Choosing N-representability conditions beyond P, Q and G: 6 electrons in 6 orbitals of dimethylsilane with its C1–Si–C3–H9 dihedral at 180°

Dimethylsilane (C₂H₈Si, SMILES C[SiH2]C, with its heavy atoms numbered from the left), turned about its Si–C3 bond so that the dihedral C1–Si–C3–H9 is 180° (from 60°). Bond lengths in Å: Si–C3 1.90; Si–H7 1.47; C3–H9 1.09. We keep 6 electrons in 6 atom-centred combinations of RHF/def2-SVP orbitals, and freeze the other 28. They are 1 = sp(C3→H9), 2 = s(H9), 3 = sp(Si→C3), 4 = sp(C3→Si), 5 = sp(Si→H7), 6 = s(H7).

H = Σ h_pq E_pq + ½ Σ (pq|rs)(E_pq E_rs − δ_qr E_ps), where E_pq = a_p†a_q + b_p†b_q, and a and b annihilate up and down electrons. Our bounds are for this finite model, defined by these rounded integrals, with h_pq = h_qp, (pq|rs) = (qp|rs) = (rs|pq) and all others zero. Repulsion integrals under 4 were replaced by their mean field. All energies are in millihartree.
h11 = −2295, h22 = −1852, h33 = −1815, h44 = −2359, h55 = −1701, h66 = −1751, h12 = −405, h13 = −54, h14 = −150, h15 = −14, h16 = 9, h23 = −46, h24 = −57, h25 = 3, h26 = −5, h34 = −344, h35 = −181, h36 = −17, h45 = 4, h46 = −6, h56 = −325
(11|11) = 782, (11|22) = 493, (11|33) = 310, (11|44) = 608, (11|55) = 233, (11|66) = 188, (22|22) = 801, (22|33) = 231, (22|44) = 361, (22|55) = 192, (22|66) = 169, (33|33) = 467, (33|44) = 389, (33|55) = 387, (33|66) = 287, (44|44) = 730, (44|55) = 276, (44|66) = 212, (55|55) = 476, (55|66) = 398, (66|66) = 772
(12|12) = 16, (13|13) = 5, (14|14) = 59, (24|24) = 6, (34|34) = 19, (35|35) = 44, (36|36) = 5, (56|56) = 15
(11|13) = 18, (11|14) = 26, (11|15) = −5, (11|16) = 4, (11|24) = 10, (11|34) = −4, (11|35) = 23, (11|45) = −16, (11|56) = −7, (22|12) = 27, (22|13) = 16, (22|14) = 20, (22|24) = −14, (22|25) = −5, (22|34) = 4, (22|35) = 19, (22|45) = −8, (33|12) = −4, (33|13) = −7, (33|14) = 14, (33|23) = −5, (33|24) = 10, (33|34) = 35, (33|35) = 27, (33|36) = 4, (44|12) = −21, (44|13) = 7, (44|14) = 25, (44|23) = −4, (44|24) = 21, (44|34) = 20, (44|35) = 25, (44|36) = 4, (44|45) = −18, (44|56) = −8, (55|13) = −4, (55|14) = 11, (55|23) = −4, (55|24) = 6, (55|34) = 4, (55|35) = 23, (55|45) = 4, (55|56) = 25, (66|14) = 9, (66|15) = −4, (66|24) = 4, (66|35) = 20, (66|36) = −18, (66|56) = 20
(12|14) = 7, (14|24) = −5, (14|34) = 5, (14|35) = 6, (34|35) = 7, (35|45) = −5, (35|56) = 5

How cheaply can we bound the energy E of the lowest singlet to within 0.15? The variational 2-RDM (two-electron reduced density matrix) lower bound, or bootstrap, is a semidefinite program. Its unknowns are the one- and two-body moments (expectation values), and it minimizes ⟨H⟩ under conditions that the true state meets. The moments that it finds, the minimizer, need not be those of any state. They can be taken real, and averaged over spin rotations. We start with the sum rules ⟨N⟩ = 6, ⟨E_pq N⟩ = 6⟨E_pq⟩ and ⟨S²⟩ = 0, and with ⟨O†O⟩ ≥ 0 for every O that removes two electrons (the P condition), adds two (Q) or moves one (G). At each step we try further conditions, going on to larger ones, up to a limit, if none gains much. We shortlist them by their results, and from that list keep the cheapest that meets the target, or else the cheapest that gains at least half as much as the best.

For orbital 1, say, α1 = a1†a1, β1 = b1†b1, α1′ = 1 − α1, n1 = E11, m1 = 2 − n1, q1 = n1 − 1, S1 is its spin, and s1 projects on single occupation. A configuration lists the number of electrons in each orbital. The upper bound comes from a trial state, here the lowest singlet eigenvector, at −8854.606. Its main configurations, with their weights rounded down, are 111111 17.5%, 110211 12.0%, 111102 8.9%, 201111 8.1%, 110202 5.9%, 200211 4.7%. Numbers are computed in floating point unless they are called proved. Proved bounds are rounded outwards. Unproved energies and gains can be off by 1 in their last digit, as we round them so that they add up. Working uses the printed numbers, an expectation value given without working uses the unrounded moments, and a 0 may be a small number rounded.

Step 1. P, Q and G give −8856.232, which leaves a gap of 1.626. We show a few of the moments, rounded, in units of 10⁻⁵. We mostly pick ones that differ a lot from the trial state's, or that a test below depends on.
moment | meaning | trial state | minimizer
S1·S2 | spin correlation of sp(C3→H9) and s(H9) | −43419 | −43618
S3·S5 | spin correlation of sp(Si→C3) and sp(Si→H7) | 404 | 1125
S4·S5 | spin correlation of sp(C3→Si) and sp(Si→H7) | −553 | −1238
S4·S6 | spin correlation of sp(C3→Si) and s(H7) | 257 | 963
E41² | a pair from sp(C3→H9) to sp(C3→Si) | −753 | −991
E53² | a pair from sp(Si→C3) to sp(Si→H7) | −177 | −584
E21n2 | an electron from sp(C3→H9) to s(H9), times electrons in s(H9) | 42655 | 42589
Against the trial state, the minimizer changes the terms of H that move no electrons by −2.85. Among the others, it saves most on moving a pair from sp(Si→C3) to sp(Si→H7) (−0.18), then a pair from sp(C3→H9) to sp(C3→Si) (−0.14), then two electrons from sp(C3→H9) and s(H9) to sp(C3→Si) (−0.08).

To find the numbered tests, we scan thousands of simple inequalities at the minimizer, and pick a few that it breaks, favouring short ones with a large estimated gain. For contrast, we sometimes add one that it meets.

(1) X = −q1 − q2, or 2 less the electrons in sp(C3→H9) and s(H9), takes integer values, so X² ≥ X.
⟨X⟩ = ⟨−q1 − q2⟩ = −10218 − (−10356) = 138
⟨X²⟩ = ⟨2 − s1 − s2 + 2 q1q2⟩ = 200000 − 58274 − 58247 + 2(−41642) = 195
⟨½X(X − 1)⟩ = ½(195) − ½(138) = 28.5, so it holds. The trial state gives 53.

Erdahl's T2 condition is ⟨O†O + OO†⟩ ≥ 0 for any sum O of products of a creator followed by two annihilators. The three-body terms cancel.
(2) This tests the amplitude for moving an electron from sp(C3→H9) to s(H9) with the T2 operators u = b1†a1a2, v = b2†a1a2 and w = b4†a2a4, writing (u,v) for ⟨u†v + vu†⟩.
(u,u) = ⟨α1β1′α2 + α1′β1α2′⟩ = ⟨½ s1 + ⅔ S1·S2⟩ = ½(58274) + ⅔(−43618) ≈ 58
(v,v) = ⟨α1α2β2′ + α1′α2′β2⟩ = ⟨½ s2 + ⅔ S1·S2⟩ = ½(58247) + ⅔(−43618) ≈ 45
(w,w) = ⟨α2α4β4′ + α2′α4′β4⟩ = ⟨½ s4 + ⅔ S2·S4⟩ = ½(53962) + ⅔(−1220) ≈ 26168
(u,v) = ⟨b2†b1 − b2†b1α1 − b2†b1α2⟩ = ⟨−½ E21n2 + ½ E21m1⟩ = −½(42589) + ½(42707) = 59
(u,w) = ⟨a1†b4†b1a4⟩ = ⟨−⅔ S1·S4⟩ = −⅔(1170) = −780
(v,w) = ⟨a4†b2†b4a1⟩ = ⟨⅙ E21 + ⅙ E21q4 + ⅓ E41E24⟩ = ⅙(97555) + ⅙(26083) + ⅓(−61451) ≈ 123
For O = 20u − 19v + w, (O,O) = 400(58) + 361(45) + 26168 − 760(59) + 40(−780) − 38(123) = −15101, which is impossible. The trial state gives 20431.

T1 is like T2, but for products of three annihilators. Braces limit O to some orbitals. Three sets in braces give the orbitals for each of O's three factors. Doublet or quartet limits O to that spin.
A condition's cost is its number of Lagrange multipliers: one for an equation or inequality, and r(r + 1)/2 for each spin block with r rows, which makes 2034 for P, Q and G. Its least eigenvalue is that of its matrix at the current minimizer, in the moments' units, with a row for each distinct product of operators. Its gain is the rise in the bound when we add it and solve again.
To search for good orbitals for a type of condition, we estimate the gains of many choices, solve with up to three of the most promising, and list the best. Other candidates may just take the orbitals of a numbered test. In all we solve with 8 conditions, and list 5.
condition | cost | least eigenvalue | gain
(1) for every choice of orbitals | 15 | – | 0.000
doublet T2 on {5,6}†{1}{1,2,4} | 55 | −68 | 0.000
(2) for every choice of orbitals | 120 | – | 0.036
T2 on {2,3,4,6}†{1,2}{1,2} | 146 | −112 | 0.233
T1 on {3,4,5,6} | 220 | −136 | 0.451
We keep T2 on {2,3,4,6}†{1,2}{1,2}, and the gap falls to 1.393.

Step 2.
moment | meaning | trial state | minimizer
S3·S4 | spin correlation of sp(Si→C3) and sp(C3→Si) | −39827 | −40079
S3·S5 | spin correlation of sp(Si→C3) and sp(Si→H7) | 404 | 1102
S4·S6 | spin correlation of sp(C3→Si) and s(H7) | 257 | 937
S5·S6 | spin correlation of sp(Si→H7) and s(H7) | −42517 | −42646
E41² | a pair from sp(C3→H9) to sp(C3→Si) | −753 | −1264

(3) This tests the amplitude for moving an electron from sp(C3→Si) to sp(Si→H7) with the T2 operators u = b6†a5a6, v = b3†a3a4 and w = b5†a4a5.
(u,u) = ⟨α5α6β6′ + α5′α6′β6⟩ = ⟨½ s6 + ⅔ S5·S6⟩ = ½(57223) + ⅔(−42646) ≈ 181
(v,v) = ⟨α3β3′α4 + α3′β3α4′⟩ = ⟨½ s3 + ⅔ S3·S4⟩ = ½(53642) + ⅔(−40079) ≈ 102
(w,w) = ⟨α4α5β5′ + α4′α5′β5⟩ = ⟨½ s5 + ⅔ S4·S5⟩ = ½(57059) + ⅔(−1220) ≈ 27716
(u,v) = 0
(u,w) = ⟨a6†b5†b6a4⟩ = ⟨⅙ E54 + ⅙ E54q6 + ⅓ E64E56⟩ = ⅙(2203) + ⅙(2707) + ⅓(−8916) ≈ −2154
(v,w) = ⟨a3†b5†b3a5⟩ = ⟨−⅔ S3·S5⟩ = −⅔(1102) ≈ −735
For O = 11u + 6v + w, (O,O) = 121(181) + 36(102) + 27716 + 132(0) + 22(−2154) + 12(−735) = −2919, which is impossible. The trial state gives 6575. Mixing in 2919/9494 ≈ 31% of the trial state would repair it, so alone it can close at most that much of the gap.

We solve with 11 conditions, and list 5.
condition | cost | least eigenvalue | gain
(3) alone | 1 | – | 0.022
(3) with any coefficients | 6 | −19 | 0.023
T2 on {3,4,5,6}†{6}{3,5} | 172 | −44 | 0.100
doublet T2 on {3,4,5,6}†{6}{3,5,6} | 210 | −74 | 0.144
T1 on {3,4,5,6} | 220 | −108 | 0.335
We keep T1 on {3,4,5,6}, and the gap falls to 1.058.

Step 3.
moment | meaning | trial state | minimizer
S1·S2 | spin correlation of sp(C3→H9) and s(H9) | −43419 | −43572
S1·S6 | spin correlation of sp(C3→H9) and s(H7) | −4 | −398
S2·S5 | spin correlation of s(H9) and sp(Si→H7) | 10 | −377
E41² | a pair from sp(C3→H9) to sp(C3→Si) | −753 | −1214
E21n2 | an electron from sp(C3→H9) to s(H9), times electrons in s(H9) | 42655 | 42585

(4) This tests the amplitude for moving two electrons from s(H9) and sp(Si→C3) to sp(C3→H9) and sp(C3→Si) with the T2 operators u = b2†a1a2, v = b1†a1a2, w = b3†a1a4 and x = b3†a2a3.
(u,u) = ⟨α1α2β2′ + α1′α2′β2⟩ = ⟨½ s2 + ⅔ S1·S2⟩ = 48
(v,v) = ⟨α1β1′α2 + α1′β1α2′⟩ = ⟨½ s1 + ⅔ S1·S2⟩ = 59
(w,w) = ⟨α1β3′α4 + α1′β3α4′⟩ = ⟨¼ − ¼ q1q3 + ¼ q1q4 − ¼ q3q4 + ⅓ S1·S3 + ⅓ S1·S4 + ⅓ S3·S4⟩ = 23028
(x,x) = ⟨α2α3β3′ + α2′α3′β3⟩ = ⟨½ s3 + ⅔ S2·S3⟩ = 27452
(u,v) = ⟨b2†b1 − b2†b1α1 − b2†b1α2⟩ = ⟨−½ E21n2 + ½ E21m1⟩ = 52
(u,w) = ⟨−a4†b2†b3a2⟩ = ⟨−⅙ E43 − ⅙ E43q2 − ⅓ E23E42⟩ = 197
(u,x) = ⟨a3†b2†b3a1⟩ = ⟨⅙ E21 + ⅙ E21q3 + ⅓ E31E23⟩ = −71
(v,w) = ⟨−a4†b1†b3a2⟩ = ⟨−⅙ E12E43 − ⅓ E42E13⟩ = 490
(v,x) = ⟨a1†b3†b1a3⟩ = ⟨−⅔ S1·S3⟩ = 677
(w,x) = ⟨a1†a4†a3a2⟩ = ⟨⅙ E12E43 − ⅙ E42E13⟩ = 22389
For O = 13u − 12v − w + x, (O,O) = 169(48) + 144(59) + 23028 + 27452 − 312(52) − 26(197) + 26(−71) + 24(490) − 24(677) − 2(22389) = −5370, which is impossible. The trial state gives 3200. So alone it can close at most 5370/8570 ≈ 63% of the gap.

T2′ extends T2 by letting each of its two squares add its own single annihilators, on any of the same orbitals, to O. We can ask that a few orbitals have a positive reduced density matrix, with only the electron numbers and spins that the other orbitals can complete. Its higher moments are new unknowns, shared with any other condition on those orbitals. Three-positivity is ⟨O†O⟩ ≥ 0 for every O with terms of degree one and three, with the three-body moments as new unknowns. A density matrix has a row for each allowed state. Higher moments are chosen to make the least eigenvalue as large as possible, even where kept conditions share them.
We solve with 26 conditions, and list 12. From a long list like this one we also drop some at random, but never the best of all.
condition | cost | least eigenvalue | gain
(4) alone | 1 | – | 0.035
(4) with any coefficients | 10 | −19 | 0.043
T2′ on {1,2} | 81 | 1.1 | 0.000
doublet T2 on {3,4,5,6}†{6}{3,5,6} | 210 | 5.5 | 0.000
doublet T2 on {1,2,3,4}†{2}{1,2,4} | 210 | −46 | 0.060
T1 on {1,2,3,4} | 220 | −71 | 0.206
density matrices of all pairs | 225 | 0.27 | 0.000
T2 on {1,2,3,4}†{1,2}{2,4} | 484 | −54 | 0.162
T2′ on {1,2,4} | 606 | −50 | 0.132
quartet T2 on {1,2,3,5}†{1,3,4,6}{2,3,4,6} | 820 | −97 | 0.452
T1 on {1,2,3,4,5} | 875 | −109 | 0.636
three-positivity on {1,2,4} | 1094 | −63 | 0.191
The last addition has cut the gain of doublet T2 on {3,4,5,6}†{6}{3,5,6} from 0.144 to 0.000. We keep quartet T2 on {1,2,3,5}†{1,3,4,6}{2,3,4,6}, and the gap falls to 0.606.

Step 4. The unit is now 10⁻⁴.
moment | meaning | trial state | minimizer
S1·S6 | spin correlation of sp(C3→H9) and s(H7) | 0 | −25
S3·S5 | spin correlation of sp(Si→C3) and sp(Si→H7) | 40 | 73
S4·S6 | spin correlation of sp(C3→Si) and s(H7) | 26 | 56
E51 | an electron from sp(C3→H9) to sp(Si→H7) | 168 | 201
E53² | a pair from sp(Si→C3) to sp(Si→H7) | −18 | −42
Against the trial state, the minimizer changes the terms of H that move no electrons by −0.99. Among the others, it saves most on moving an electron from sp(C3→H9) to sp(Si→H7) (−0.15), then a pair from sp(Si→C3) to sp(Si→H7) (−0.11), then two electrons from sp(C3→H9) and sp(Si→C3) to sp(C3→Si) and sp(Si→H7) (−0.06).

We solve with 13 conditions, and list 5.
condition | cost | least eigenvalue | gain
density matrices of {1,2,3}, {1,2,4} and {1,2,5} | 315 | −0.22 | 0.046
T1 on {1,2,3,4,5} | 875 | −5.1 | 0.202
three-positivity on {1,2,4} | 1094 | −1.4 | 0.031
doublet T2 on {1,2,3,4,5,6}†{1,2}{1,2,4} | 1176 | −31 | 0.044
T2 on {1,2,3,4,6}†{1}{1,2,3,4,5} | 1245 | −3.3 | 0.080
We keep T1 on {1,2,3,4,5}, and the gap falls to 0.404.

Step 5.
moment | meaning | trial state | minimizer
S1·S6 | spin correlation of sp(C3→H9) and s(H7) | 0 | −27
S2·S5 | spin correlation of s(H9) and sp(Si→H7) | 1 | −26
S2·S6 | spin correlation of s(H9) and s(H7) | −1 | 25
E51 | an electron from sp(C3→H9) to sp(Si→H7) | 168 | 183
E53² | a pair from sp(Si→C3) to sp(Si→H7) | −18 | −36

We solve with 21 conditions, and list 11.
condition | cost | least eigenvalue | gain
T1 on {1,3,5,6} | 220 | −1.4 | 0.015
density matrices of all pairs | 225 | 0.10 | 0.000
density matrices of {1,2,3}, {1,2,4} and {1,2,5} | 315 | −0.04 | 0.009
doublet T2 on {1,2,4,5,6}†{1,2}{1,2,6} | 820 | −62 | 0.019
T2 on {1,2,4,5,6}†{1,2}{1,2,6} | 940 | −62 | 0.019
three-positivity on {1,2,4} | 1094 | −0.53 | 0.005
T2 on {1,2,3,4,6}†{1}{1,2,3,4,5} | 1245 | −1.4 | 0.005
quartet T2 on {2,3,4,5}†{1,2,4,5,6}{2,3,4,5,6} | 1830 | −23 | 0.169
all of T1 | 2695 | −47 | 0.225
T2′ on {2,3,4,5} | 2928 | −1.8 | 0.053
doublet T2 on {1,2,3,5,6}†{1,2,5,6}{1,2,5,6} | 3240 | −90 | 0.034
We keep quartet T2 on {2,3,4,5}†{1,2,4,5,6}{2,3,4,5,6}, and the gap falls to 0.235.

Step 6. The unit is now 10⁻⁵.
moment | meaning | trial state | minimizer
S3·S5 | spin correlation of sp(Si→C3) and sp(Si→H7) | 404 | 484
S3·S6 | spin correlation of sp(Si→C3) and s(H7) | −538 | −626
S4·S6 | spin correlation of sp(C3→Si) and s(H7) | 257 | 332
E51 | an electron from sp(C3→H9) to sp(Si→H7) | 1683 | 1720
E41E53 | electrons from sp(C3→H9) to sp(C3→Si) and from sp(Si→C3) to sp(Si→H7) | −1167 | −1364

We solve with 7 conditions, and list 6.
condition | cost | least eigenvalue | gain
density matrices of all pairs | 225 | 0.78 | 0.000
density matrix of {3,4,5,6} | 860 | −0.80 | 0.050
density matrices of {1,2,5,6} and {3,4,5,6} | 1720 | −14 | 0.077
all of T1 | 2695 | −40 | 0.068
quartet T2 on {1,3,4,5,6}†{1,3,4,5,6}{2,3,4,5,6} | 2850 | −30 | 0.055
T2 on {1,2,3,4,5}†{2,3,4,5,6}{1,2,3,4,5,6} | 18250 | −200 | 0.140
We keep T2 on {1,2,3,4,5}†{2,3,4,5,6}{1,2,3,4,5,6}, and the gap falls to 0.095.

These six additions cost 22141, and meet the target. Leaving out each addition in turn would lose 0.000, 0.002, 0.000, 0.013, 0.000 and 0.140. So quartet T2 on {2,3,4,5}†{1,2,4,5,6}{2,3,4,5,6}, the costliest that the target can spare, could now be dropped, which would save 1830 and leave a gap of 0.095. For comparison, P, Q and G would leave 0.181 with all of T1 at a cost of 2695, or 0.012 with all of T2′ at a cost of 30201.

For the conditions that we kept, the Lagrange multipliers write H as a constant plus terms with nonnegative expectation values (a sum-of-squares certificate, too long to print). Rounding them and the trial state, checking in exact arithmetic and rounding the result outwards proves −8854.701 ≤ E ≤ −8854.605.
Evaluating the certificate in the trial state shows where the remaining gap is, rounded so as to add up: 0.004 in P, 0.006 in Q, 0.026 in G, 0.003 in T1 on {3,4,5,6}, 0.006 in T1 on {1,2,3,4,5} and 0.050 in T2 on {1,2,3,4,5}†{2,3,4,5,6}{1,2,3,4,5,6}. The other conditions have under 0.001 each.